Classical spins with compass and Dzyaloshinskii–Moriya terms on the simple cubic lattice, with J₁, K₁, D₁ and J₂

The infinite simple cubic lattice consists of the integer points (x, y, z), with metric R² = x² + y² + z². Each site has a classical unit vector S in three dimensions, and each pair of class 1 has the energy J₁ S·S′ + K₁(n·S)(n·S′) + D₁ n·(S×S′) and each pair of class 2 has the energy J₂ S·S′. For the separation (x, y, z) from S to S′, n is the shortest integer vector along it.

class | R² | example | pairs per site
1 | 1 | (0,0,0) to (1,0,0) | 3
2 | 2 | (0,0,0) to (1,1,0) | 6

Bound the ground-state energy per site, E₀, for (J₁, K₁, D₁, J₂) = (−1, 5, −6, −2), (−2, 2, 2, −1), (2, −1, −5, 3) and (5, 3, 4, 3).

Decimal bounds are rounded outwards (lower ones down, upper ones up). Gaps come from the printed bounds.

The Luttinger–Tisza method relaxes |S| = 1 on every site to ⟨|S|²⟩ = 1 on average. The energy is then a quadratic form in Fourier modes, so E₀ ≥ min λ(k), where λ is the lowest eigenvalue of Λ = ½ Σ M e^(ik·r), summed over the separations r, with M the matrix of a bond S·MS′. Here k·r = ux + vy + wz. The nonzero upper entries are
Λ(x,x) = J₁(cos u + cos v + cos w) + K₁ cos u + 2J₂(cos u cos v + cos u cos w + cos v cos w)
Λ(x,y) = D₁ i sin w
Λ(x,z) = −D₁ i sin v
Λ(y,y) = J₁(cos u + cos v + cos w) + K₁ cos v + 2J₂(cos u cos v + cos u cos w + cos v cos w)
Λ(y,z) = D₁ i sin u
Λ(z,z) = J₁(cos u + cos v + cos w) + K₁ cos w + 2J₂(cos u cos v + cos u cos w + cos v cos w)

Symmetric points of the zone, with some exact eigenvalues, are:
k₁ = (0°, 0°, 0°): 3J₁ + K₁ + 6J₂ (×3)
k₂ = (180°, 0°, 0°): J₁ − K₁ − 2J₂, J₁ + K₁ − 2J₂ (×2)
k₃ = (180°, 180°, 0°): −J₁ − K₁ − 2J₂ (×2), K₁ − J₁ − 2J₂
k₄ = (180°, 180°, 180°): 6J₂ − 3J₁ − K₁ (×3)

For (−1, 5, −6, −2), the largest singular value of M is √37 in class 1 and 2 in class 2, so term by term E₀ ≥ −3·√37 − 6·2 ≥ −30.25.
In floating point, λ = −10, −2, 0, −14 at the symmetric points. The least found is −16.2195, at k = (180°, 180°, 139.4°). A grid of N steps along each reciprocal period misses at most B(2π/N)²/8, where B sums bounds on Λ's second derivatives in those phases. With B = 45, the grids N = 8, 64, 8192 (refined only where needed, in interval arithmetic) have the least λ = −16.1924, −16.2174, −16.2195, and so prove E₀ ≥ −19.7, −16.272, −16.2196, in 0.8 s.
Coplanar spins, optimized in the 8-site cell with periods (1,1,0), (1,−1,0), (1,0,4) (directions not listed), have energies per site, coupling by coupling, of (2.70711, −5, −4.24264, −9.65685) and E ≤ −16.1923. Coplanar spins at azimuth k·r on the site at r, with k = (180°, 180°, 139.4°), all at polar angle 90° (as whenever none is given), turning right-handedly about (0,0,1) and averaged over a common phase, have energies (2.7593, −5, −3.9046, −10.0742) and E ≤ −16.2195. So −16.2196 ≤ E₀ ≤ −16.2195. Relative to the size of the upper bound, the gaps were 87% (terms) and 0.00062% (Luttinger–Tisza, all from the grid and rounding).

For (−2, 2, 2, −1), the largest singular value of M is √8 in class 1 and 1 in class 2, so term by term E₀ ≥ −3·√8 − 6·1 ≥ −14.49.
Here λ = −10, −2, 2, −2 at the symmetric points. The least found is −10.3739, at k = (12.4°, 12.4°, 12.4°). With B = 24, the grids N = 8, 64, 8192 have the least λ = −10, −10.3706, −10.37389, and so prove E₀ ≥ −11.9, −10.400, −10.3739, in 0.7 s.
Parallel spins along (0,1,0) have energies (−6, 2, 0, −6) and E = −10. Coplanar spins with k = (−12.4°, 12.4°, 12.4°), turning right-handedly about (1,−1,−1) and averaged over a common phase, have energies (−5.86003, 1.95334, −0.74386, −5.72333) and E ≤ −10.3738. So −10.3739 ≤ E₀ ≤ −10.3738. The gaps were 40% (terms) and 0.00096% (Luttinger–Tisza, all from the grid and rounding).

For (2, −1, −5, 3), the largest singular value of M is √29 in class 1 and 3 in class 2, so term by term E₀ ≥ −3·√29 − 6·3 ≥ −34.16.
Here λ = 23, −5, −9, 13 at the symmetric points. The least found is −11.5328, at k = (135.3°, 135.3°, 0°). With B = 57, the grids N = 8, 64, 8192 have the least λ = −11.5325, −11.5325, −11.53275, and so prove E₀ ≥ −16.0, −11.602, −11.5328, in 6 s. The eigenvector there is elliptical, with axis ratio 0.84.
Coplanar spins, optimized in the 8-site cell with periods (1,0,0), (0,1,1), (0,4,−4) (directions not listed), have energies (−0.82441, −0.19248, −4.99287, −5.47323) and E ≤ −11.4829. So −11.5328 ≤ E₀ ≤ −11.4829. The gaps were 197% (terms) and 0.43% (Luttinger–Tisza).

For (5, 3, 4, 3), the largest singular value of M is 8 in class 1 and 3 in class 2, so term by term E₀ ≥ −3·8 − 6·3 = −42.
Here λ = 36, −4, −14, 0 at the symmetric points. The least found is −15.0623, at k = (180°, 180°, 29.7°). With B = 63, the grids N = 8, 64, 8192 have the least λ = −14.7782, −15.0590, −15.06226, and so prove E₀ ≥ −19.7, −15.135, −15.0623, in 0.6 s.
Coplanar spins, optimized in the 8-site cell with periods (1,1,0), (1,−1,0), (1,0,4) (directions not listed), have energies (−6.46447, −3, −2.82843, −2.48528) and E ≤ −14.7781. Coplanar spins with k = (180°, 180°, −29.7°), turning right-handedly about (0,0,1) and averaged over a common phase, have energies (−5.6568, −3, −1.9818, −4.4236) and E ≤ −15.0622. So −15.0623 ≤ E₀ ≤ −15.0622. The gaps were 179% (terms) and 0.00066% (Luttinger–Tisza, all from the grid and rounding).